Two unequal rooms joined by three doors

The hard box 0 < x < 11, 0 < y < 9 has a thin hard wall at x = 8, open for 0 < y < 1, 2 < y < 4 and 7 < y < 9. Bound the lowest levels of the continuum −∇².

Bounds, including those on the lowest level's shift, are rounded outwards (lower ones down, upper ones up). Gaps, percentages and the shift come from the printed numbers.

Without the wall, the first levels are 202π²/9801 = 0.2034 and 445π²/9801 = 0.4481. With the doors shut, the first is 145π²/5184 = 0.2760595. At energy E, the mode sin qy with q = mπ/9 has κ = √(q² − E), and with unit value at the wall and zero at both ends, its slope drops there by D = κ(coth 8κ + coth 3κ).

Weinstein's method lowers the levels by relaxing ψ = 0 on the wall to the single condition ∫gψ dy = 0. Take g = 3 on (1, 1.25), 3 on (1.25, 1.75), 9 on (1.75, 2), 12 on (4, 4.25), 4 on (4.25, 6.75) and 5 on (6.75, 7), so that G = ∫g sin qy dy = [3 cos(q) + 6 cos(7q/4) − 9 cos(2q) + 12 cos(4q) − 8 cos(17q/4) + cos(27q/4) − 5 cos(7q)]/q. At E = 0.269:

m | κ | D | G | G²/D ≤
1 | 0.383605i | −5.092 | 15.324 | −46.11
2 | 0.4673 | 0.9954 | −2.118 | 4.51
3 | 0.9097 | 1.827 | −1.218 | 0.82
4 | 1.2964 | 2.594 | 6.987 | 18.82
5 | 1.6665 | 3.333 | 2.165 | 1.41
6 | 2.029 | 4.058 | 0.588 | 0.09
7 | 2.388 | 4.776 | −5.289 | 5.86
8 | 2.744 | 5.488 | −5.567 | 5.65
9 | 3.0985 | 6.197 | 0.916 | 0.14
10 | 3.452 | 6.904 | −0.117 | 0.01

The later terms add at most 7.64, for a total of at most −1.16. A negative total means that the constraint removes the one level below E, so λ₁ ≥ 0.269. From above, let ψ solve −∇²ψ = Eψ in each room. Across the doors it is piecewise linear, with 0 at the ends and 1 at 0.5, 5 at 2.5, 6 at 3, 6 at 3.5, 3 at 7.5 and 2 at 8. Its transform is F = [4 sin(q/2) − 2 sin(q) − 10 sin(2q) + 8 sin(5q/2) + 2 sin(3q) + 12 sin(7q/2) − 12 sin(4q) − 6 sin(7q) + 8 sin(15q/2)]/q². At E = 0.271:

m | κ | D | F | F²D ≤
1 | 0.38620336i | −7.2563 | 8.57613 | −533.7
2 | 0.46518 | 0.9917 | 4.996 | 24.8
3 | 0.9086 | 1.825 | 2.557 | 12.0
4 | 1.2956 | 2.592 | −8.344 | 180.5
5 | 1.666 | 3.332 | −2.784 | 25.9
6 | 2.0287 | 4.057 | −0.395 | 0.7
7 | 2.3874 | 4.775 | 4.668 | 104.1
8 | 2.7436 | 5.487 | 3.506 | 67.5
9 | 3.098 | 6.196 | −0.811 | 4.1
10 | 3.4516 | 6.903 | −0.290 | 0.6

The later terms add at most 71.6, for a total of at most −41.9. This has the sign of ∫|∇ψ|² − Eψ², so λ₁ ≤ 0.271. With several functions of each kind the sums become matrices, whose negative eigenvalues count the levels. The first row below starts afresh, with a constant g on each piece of wall and a single hat function in each door, and later rows subdivide these, most finely near the wall's tips.

functions g, ψ | λ₁ | λ₂ | λ₃ | λ₄ | λ₁'s gap/shift | time
2, 3 | 0.2672 to 0.2716 | 0.607 to 0.635 | 0.691 to 0.717 | 0.90 to 1.06 | 69% | 80 ms
10, 10 | 0.26928 to 0.27009 | 0.6295 to 0.6315 | 0.7035 to 0.7084 | 1.015 to 1.031 | 13% | 0.1 s
20, 20 | 0.26956 to 0.26978 | 0.6302 to 0.6308 | 0.7052 to 0.7066 | 1.021 to 1.026 | 3.4% | 0.2 s
42, 44 | 0.269655 to 0.269675 | 0.6304 to 0.6306 | 0.7058 to 0.7060 | 1.022 to 1.024 | 0.31% | 0.4 s

The shift of λ₁ from the shut room is 0.006384 to 0.006405, and the table divides by the first. That is 8.8% of what removing the wall would give, with 56% of it open.